Spin conditions in density-matrix bounds: MnSi, (9e, 8o)

The bond length is set to 2.23 Å. H is the Coulomb Hamiltonian of 9 electrons in the 8 natural orbitals of a CASSCF/cc-pVDZ solution, averaged equally over ⁴A₂ and ⁶A₂, with 15 inner orbitals (9 a₁, 3 b₁, 3 b₂) kept full. This finite model is defined by its integrals in double precision, and its lower bounds say nothing about the continuum.

Orbitals (C2v labels; main atomic weights):
1 (a₁): σ on Si; Si 3s 81%, Mn 4s 7%
2 (b₁), 3 (b₂): π; Mn 3d 58%, Si 3p 40%
4 (a₁): Mn 3dσ
5 (a₁), 6 (a₂): Mn 3dδ
7 (b₁), 8 (b₂): π*; Si 3p 54%, Mn 3d 42%

The determinant Φ with occupations |22211100⟩ and unpaired spins up lies at −1438.4060 hartree. E is H's lowest quartet eigenvalue, in millihartree (mEh) from there, and −E will be called the correlation energy. How much does each way of imposing the spin tighten the lower bound, and can the bounds order the quartet and the sextet of this H?

Energy bounds are rounded outwards (lower ones down, upper ones up). The gaps and percentages that follow come from the printed numbers.

⟨H⟩ is linear in the one- and two-electron density matrices (the moments), so its minimum under conditions that every state obeys is a lower bound, here certified in interval arithmetic. The minimizing moments are called the optimum. With annihilators a, occupations n = a†a and their total N, ⟨B†B⟩ ≥ 0 for any linear combination B of monomials aa (D), a†a† (Q) or a†a (G). For aaa (T1) or a†aa (T2), the three-electron terms cancel in ⟨B†B + BB†⟩ ≥ 0. T2′ is ⟨B†B + CC†⟩ ≥ 0, where C is of type a†aa and B adds single annihilators to it.

Full CI (344 ⁴A₂ functions) gives a state Ψ with the leading weights |22211100⟩ 0.287, |21211110⟩ 0.143, |22111101⟩ 0.143, |21111111⟩ 0.116, |20211120⟩ 0.084, |22011102⟩ 0.084 and occupations 1.999, 1.339, 1.339, 1.000, 1.000, 1.000, 0.661, 0.661. With such a weight, Φ may lie well above the Hartree–Fock determinant, which would make relative gaps look smaller. Ψ proves E ≤ −297.385 and is numerically exact, so a lower bound's gap to that is its own slack. The lowest doublet (²A₁, led by |22212000⟩ 0.235, |22210200⟩ 0.235) is at most −166.7, the lowest sextet (⁶A₂, led by |21211110⟩ 0.286, |22111101⟩ 0.286) is at most −288.427 and the lowest octet (⁸A₂, led by |21111111⟩ 0.9997, |11121111⟩ 0.0003) is at most −277.3.

With only ⟨X(N − 9)⟩ = 0, for X = 1 or a†a, every spin is admitted. ⟨X(S_z − 3/2)⟩ = 0 admits every S ≥ 3/2. ⟨S²⟩ = 15/4 on spin-averaged moments admits mixtures, such as 5/8 doublet and 3/8 sextet (5/8×3/4 + 3/8×35/4 = 15/4). Those trial states give 5/8×(−166.7) + 3/8×(−288.427) ≈ −212.3, which is above E, so this mixture does no harm. One can also fix ⟨S²⟩ together with any S_z of the quartet. In the top component, S_z = 3/2, which is Ψ's and has 6 ↑ and 3 ↓ electrons, ⟨S₋S₊⟩ = 15/4 − 3/2×5/2 = 0, so ⟨XS₊⟩ = 0 as well.

Lower bounds on E, with gaps over the correlation energy:
imposed | moments | DQG | DQG+T1 | DQG+T1+T2′ | seconds | ⟨S²⟩ at DQG
no spin | 319 | −312.57 (5.1%) | −304.14 (2.3%) | −299.348 (0.66%) | 0.09/0.2/1.4 | 3.17
S², averaged | 319 | −312.36 (5.0%) | −302.38 (1.7%) | −299.347 (0.66%) | 0.08/0.2/1.3 | 3.75
S_z = 3/2 alone | 804 | −304.10 (2.3%) | −300.06 (0.90%) | −298.159 (0.26%) | 0.4/0.9/6.4 | 4.52
S², S_z = 1/2 | 804 | −311.44 (4.7%) | −302.00 (1.6%) | −298.938 (0.52%) | 0.3/0.7/6.1 | 3.75
S², S_z = 3/2, S₊ | 804 | −303.36 (2.0%) | −299.75 (0.80%) | −297.802 (0.14%) | 0.4/0.8/6.7 | 3.75

The top component closes 60% of the averaged DQG gap. In a true quartet, the projection theorem gives that component's n↑, n↓ = n/2 ± 2/5 ⟨s·S⟩ for an orbital with occupation n and spin s. At the DQG optima (uncertified):
orbital | n↑, n↓ in Ψ | top component | averaged n | averaged ⟨s·S⟩ | implied n↑, n↓
1 | 0.999, 0.999 | 0.999, 0.999 | 1.997 | −0.002 | 0.998, 0.999
2 | 0.718, 0.622 | 0.738, 0.653 | 1.436 | 0.006 | 0.720, 0.716
3 | 0.718, 0.622 | 0.738, 0.653 | 1.436 | 0.006 | 0.720, 0.716
4 | 0.941, 0.059 | 0.948, 0.058 | 1.002 | 1.346 | 1.039, −0.037
5 | 0.935, 0.066 | 0.938, 0.064 | 1.002 | 1.146 | 0.959, 0.043
6 | 0.935, 0.066 | 0.938, 0.064 | 1.002 | 1.146 | 0.959, 0.043
7 | 0.378, 0.283 | 0.351, 0.254 | 0.562 | 0.050 | 0.301, 0.261
8 | 0.378, 0.283 | 0.351, 0.254 | 0.562 | 0.050 | 0.301, 0.261
No quartet has n₄↑ = 1.039 or n₄↓ = −0.037.

With S_z = 3/2 alone, the DQG optimum breaks ⟨XS₊⟩ = 0 for X = a†₄↓a₄↑.
term of XS₊ | Ψ | that optimum
a†₁↑a†₄↓a₄↑a₁↓ | 0.000 | 0.000
a†₂↑a†₄↓a₄↑a₂↓ | −0.044 | −0.017
a†₃↑a†₄↓a₄↑a₃↓ | −0.044 | −0.017
n₄↓ − n₄↑n₄↓ | 0.059 | 0.088
a†₄↓a†₅↑a₅↓a₄↑ | 0.058 | 0.080
a†₄↓a†₆↑a₆↓a₄↑ | 0.058 | 0.080
a†₄↓a†₇↑a₇↓a₄↑ | −0.044 | −0.007
a†₄↓a†₈↑a₈↓a₄↑ | −0.044 | −0.007
sum | −0.001 (0 before rounding) | 0.200

Even in the top component, the DQG optimum violates T1, for example on orbitals 2, 3 [π] and 7, 8 [π*]. Take B₁ = a₈↓a₈↑a₇↑, B₂ = a₈↑a₃↓a₂↑ and B₃ = a₈↑a₇↑a₃↓ (braces are anticommutators).
rounded mean of | Ψ | DQG
{B₁†, B₁} = n₇↑n₈↑n₈↓ + (1−n₇↑)(1−n₈↑)(1−n₈↓) = 1 − n₇↑ − n₈↑ − n₈↓ + n₇↑n₈↑ + n₇↑n₈↓ + n₈↑n₈↓ | 0.407 | 0.454
{B₂†, B₂} = n₂↑n₃↓n₈↑ + (1−n₂↑)(1−n₃↓)(1−n₈↑) | 0.101 | 0.118
{B₃†, B₃} = n₃↓n₇↑n₈↑ + (1−n₃↓)(1−n₇↑)(1−n₈↑) | 0.078 | 0.070
{B₁†, B₂} = −[n₈↑ + (1−n₈↑)]a†₇↑a†₈↓a₃↓a₂↑ = −a†₇↑a†₈↓a₃↓a₂↑ | 0.156 | 0.207
{B₁†, B₃} = [n₇↑n₈↑ − (1−n₇↑)(1−n₈↑)]a†₈↓a₃↓ = −(1 − n₇↑ − n₈↑)a†₈↓a₃↓ | 0.086 | 0.097
{B₂†, B₃} = −[n₃↓n₈↑ − (1−n₃↓)(1−n₈↑)]a†₂↑a₇↑ = (1 − n₃↓ − n₈↑)a†₂↑a₇↑ | 0.004 | 0.000
For B = 2B₁ − 3B₂ − 2B₃, the last column gives ⟨B†B + BB†⟩ = 4×0.454 + 9×0.118 + 4×0.070 − 12×0.207 − 8×0.097 + 12×0.000 = −0.102, against 0.337 in Ψ. Alone, this 3×3 block gives E ≥ −303.34, closing 0.3% of the gap.

There too, the DQG optimum violates T2, for example on orbitals 2, 3 [π] and 7, 8 [π*]. Take B₁ = a†₂↓a₈↓a₈↑, B₂ = a†₇↓a₈↓a₃↑ and B₃ = a†₇↓a₈↑a₃↓.
rounded mean of | Ψ | DQG
{B₁†, B₁} = (1−n₂↓)n₈↑n₈↓ + n₂↓(1−n₈↑)(1−n₈↓) = n₂↓ − n₂↓n₈↑ − n₂↓n₈↓ + n₈↑n₈↓ | 0.404 | 0.426
{B₂†, B₂} = n₃↑(1−n₇↓)n₈↓ + (1−n₃↑)n₇↓(1−n₈↓) | 0.103 | 0.140
{B₃†, B₃} = n₃↓(1−n₇↓)n₈↑ + (1−n₃↓)n₇↓(1−n₈↑) | 0.076 | 0.043
{B₁†, B₂} = −[n₈↓ + (1−n₈↓)]a†₇↓a†₈↑a₃↑a₂↓ = −a†₇↓a†₈↑a₃↑a₂↓ | 0.156 | 0.207
{B₁†, B₃} = [n₈↑ + (1−n₈↑)]a†₇↓a†₈↓a₃↓a₂↓ = a†₇↓a†₈↓a₃↓a₂↓ | 0.114 | 0.036
{B₂†, B₃} = [(1−n₇↓) + n₇↓]a†₃↑a†₈↓a₈↑a₃↓ = a†₃↑a†₈↓a₈↑a₃↓ | 0.086 | 0.071
For B = B₁ − 2B₂ + 2B₃, the last column gives ⟨B†B + BB†⟩ = 0.426 + 4×0.140 + 4×0.043 − 4×0.207 + 4×0.036 − 8×0.071 = −0.094, against 0.264 in Ψ. Alone, this 3×3 block gives E ≥ −303.25, closing 1.8% of the gap.

With averaged moments, the DQG optimum violates T1, for example on orbitals 2 [π], 4 [Mn 3dσ] and 7 [π*]. Take B₁ = a₄↑a₂↓a₂↑, B₂ = a₇↑a₄↓a₂↑ and B₃ = a₇↓a₄↑a₂↑.
rounded mean of | averaged Ψ | DQG
{B₁†, B₁} = n₂↑n₂↓n₄↑ + (1−n₂↑)(1−n₂↓)(1−n₄↑) = 1 − n₂↑ − n₂↓ − n₄↑ + n₂↑n₂↓ + n₂↑n₄↑ + n₂↓n₄↑ | 0.344 | 0.413
{B₂†, B₂} = n₂↑n₄↓n₇↑ + (1−n₂↑)(1−n₄↓)(1−n₇↑) | 0.127 | 0.033
{B₃†, B₃} = n₂↑n₄↑n₇↓ + (1−n₂↑)(1−n₄↑)(1−n₇↓) | 0.053 | 0.031
{B₁†, B₂} = [n₂↑ + (1−n₂↑)]a†₂↓a†₄↑a₇↑a₄↓ = a†₂↓a†₄↑a₇↑a₄↓ | −0.180 | −0.128
{B₁†, B₃} = −[n₂↑n₄↑ − (1−n₂↑)(1−n₄↑)]a†₂↓a₇↓ = (1 − n₂↑ − n₄↑)a†₂↓a₇↓ | 0.090 | 0.054
{B₂†, B₃} = [n₂↑ + (1−n₂↑)]a†₄↓a†₇↑a₇↓a₄↑ = a†₄↓a†₇↑a₇↓a₄↑ | −0.025 | 0.022
For B = B₁ + 2B₂ − B₃, the last column gives ⟨B†B + BB†⟩ = 0.413 + 4×0.033 + 0.031 − 4×0.128 − 2×0.054 − 4×0.022 = −0.132, against 0.105 in the averaged Ψ.

The sextet is bounded with averaged moments and ⟨S²⟩ = 35/4. With the top component's bounds and the two trial energies, that encloses its height above the quartet.
conditions | sextet ≥ | at least | at most
DQG | −303.43 | −303.43 − (−297.385) = −6.045 | −288.427 − (−303.36) = 14.933
DQG+T1 | −292.62 | −292.62 − (−297.385) = 4.765 | −288.427 − (−299.75) = 11.323
DQG+T1+T2′ | −291.11 | −291.11 − (−297.385) = 6.275 | −288.427 − (−297.802) = 9.375
DQG+T1 proves that the quartet is the lower of the two in these orbitals, and the last rung pins the splitting to a width of 3.100, or 35% of the trial energies' difference.